Is there a complete gap above band 3 of a rectangular lattice with plane group p2mm?

An atom in the infinite continuum has H = −∇² + V with

V = 0.4 cos y − 0.2 cos x cos 2y.

The coordinates are the phases bᵢ·r of the cell's reciprocal basis, so ∇² = ∂x² + 0.5∂y², with energies in units of ħ²b₁²/2m. Reciprocal vectors G = (h, j) have integer entries, and |G|² = h² + 0.5j². Bound Δ = min E₄(k) − max E₃(k), over the whole Brillouin zone of the primitive cell.

Bounds are rounded outwards (lower ones down, upper ones up), and squared distances are rounded up. Percentages and bounds on Δ come from the printed numbers, unless marked “before rounding” or “by slope”.

Term by term, V ≥ v = −(0.4×1 + 0.2×1) = −0.6. Treated as separate oscillators (uncertified), the wells give Δ ≈ 0.45.

well at (in units of π) | per primitive cell | V | curvatures κ | quanta √(2κ) | lowest level
(0, 1) | 1 | −0.600 | 0.200, 0.600 | 0.632, 1.10 | 0.266
(1, 2/3) | 2 | −0.300 | 0.100, 0.300 | 0.447, 0.775 | 0.311
(0, 0) | 1 | 0.200 | 0.200, 0.200 | 0.632, 0.632 | 0.832

Symmetry and time reversal leave 1/4 of the zone, a quadrilateral with corners Γ = (0, 0), Y = (0, 1/2), X = (1/2, 0) and S = (1/2, 1/2), where |k|² ≤ 3/8. Plane waves up to a cutoff give upper bounds. On the rest H(k) ≥ d(G) = (|G| − |k|max)² − 0.6. If every d exceeds 1.2, subtracting Σ V|G⟩⟨G|V/(d − 1.2) over them (Schur) gives a lower matrix, whose levels below 1.2 are lower bounds at every k. Where a coarse search puts the edges, the two matrices give:

G² up to | waves | least d | E₃ at Y | E₄ at S
2 | 11 | (√3 − 0.612)² − 0.6 ≈ 0.7 | ≤ 0.888, no lower bound | ≤ 0.558, no lower bound
5.5 | 27 | (√6 − 0.612)² − 0.6 ≈ 2.8 | [0.8684, 0.8705] | [0.54333, 0.54429]
11 | 51 | (√12 − 0.612)² − 0.6 ≈ 7.5 | [0.869696, 0.869705] | [0.543816, 0.543823]

With 51 waves, the symmetry points and corners show that Δ ≤ 0.544 − 0.869 = −0.325:

k | levels for V = 0 | lower bands, roughly | E₃ | E₄
Γ | 0, 1/2 (×2), 1 (×2) | −0.13, 0.47 | [0.594, 0.595] | [0.866, 0.867]
Y | 1/8 (×2), 9/8 (×6) | −0.11, 0.27 | [0.869, 0.870] | [0.891, 0.892]
X | 1/4 (×2), 3/4 (×4) | 0.10, 0.13 | [0.672, 0.673] | [0.769, 0.770]
S | 3/8 (×4) | 0.12, 0.15 | [0.501, 0.502] | [0.543, 0.544]

In between, use that H(k) − |k|² is affine in k. Cut the domain into six cells and freeze the three lowest states of each centre. Their top Ritz value is at least E₃ and convex in k, so the corners prove E₃ ≤ 0.890:

corners | top Ritz value there
Γ, (0, 1/4), (1/4, 1/4) | 0.729, 0.821, 0.593
Γ, X, S | 0.873, 0.754, 0.547
(0, 1/4), (0, 3/8), (1/8, 3/8) | 0.860, 0.873, 0.659
(0, 1/4), (1/8, 3/8), (1/4, 1/4) | 0.869, 0.652, 0.442
(0, 3/8), Y, (1/8, 3/8) | 0.876, 0.885, 0.651
(1/4, 1/4), Y, S | 0.457, 0.890, 0.523

For E₄, cut the domain afresh, and in each cell add to the lower matrix a large multiple of the projector on the centre's three lowest states. That has rank three, so the least eigenvalue μ is still at most E₄. For any point c, μ − |k − c|² is concave in k, so its least value at the corners bounds the whole cell. With rounded entries this gives E₄ ≥ 0.519:

corners | μ there | c | squared distance to c | least difference
Γ, Y, (1/4, 1/4) | 0.580, 0.881, 0.837 | Γ | 0, 0.125, 0.094 | 0.580
Γ, X, (1/4, 1/4) | 0.581, 0.722, 0.830 | (0.11, 0) | 0.013, 0.153, 0.051 | 0.568
(1/4, 1/4), Y, S | 0.844, 0.880, 0.519 | S | 0.094, 0.250, 0 | 0.519
(1/4, 1/4), X, (1/2, 1/4) | 0.842, 0.722, 0.593 | (1/2, 1/4) | 0.063, 0.032, 0 | 0.593
(1/4, 1/4), (1/2, 1/4), (3/8, 3/8) | 0.850, 0.592, 0.678 | (1/2, 1/4) | 0.063, 0, 0.024 | 0.592
(3/8, 3/8), (1/2, 1/4), S | 0.676, 0.590, 0.521 | S | 0.024, 0.032, 0 | 0.521

Conversely, E₃ ≥ 0.869696 at Y and E₄ ≤ 0.543823 at S, so Δ ≤ −0.325873. The slack is the distance to that, as a share of its size. Now bisect the worst cell repeatedly, each half keeping its parent's bound if that is better. Here the corner values and distances aren't rounded. For comparison, the last column uses only that √(E + 0.6) has slope at most 1 in k, with at least as many cells.

cells | max E₃ ≤ | min E₄ ≥ | Δ ≥ | slack | time | Δ ≥, by slope
2 + 2 | 0.910 | 0.418 | −0.492 | 51% | 12 ms | −1.380
6 + 6 | 0.890 | 0.519 | −0.371 | 14% | 51 ms | −0.840
24 + 24 | 0.8758 | 0.5419 | −0.3339 | 2.5% | 0.2 s | −0.474
100 + 100 | 0.87028 | 0.54381 | −0.32647 | 0.18% | 0.9 s | −0.352
400 + 100 | 0.869705 | 0.543816 | −0.325889 | 0.0049% | 2.1 s | −0.331

So −0.325889 ≤ Δ ≤ −0.325873, and the bands overlap. Before rounding, the cutoff's uncertainty in the two levels behind the upper bound makes up nearly all of this interval. Discarding the cells whose bounds rule them out puts the maximum within 0.012 of Y and the minimum within 0.0056 of S, up to symmetry, so the overlap is indirect.

The same proof at other depths gives:

V scaled by | max E₃ | min E₄ | Δ
0.5 | [1.004, 1.005] | [0.466, 0.469] | [−0.539, −0.535]
1 | [0.869696, 0.869705] | [0.543816, 0.543823] | [−0.325889, −0.325873]
1.5 | [0.725, 0.726] | [0.596, 0.597] | [−0.130, −0.128]
2 | [0.575, 0.577] | [0.604, 0.607] | [0.027, 0.032]

The gap opens between 1.5 and 2 times this depth.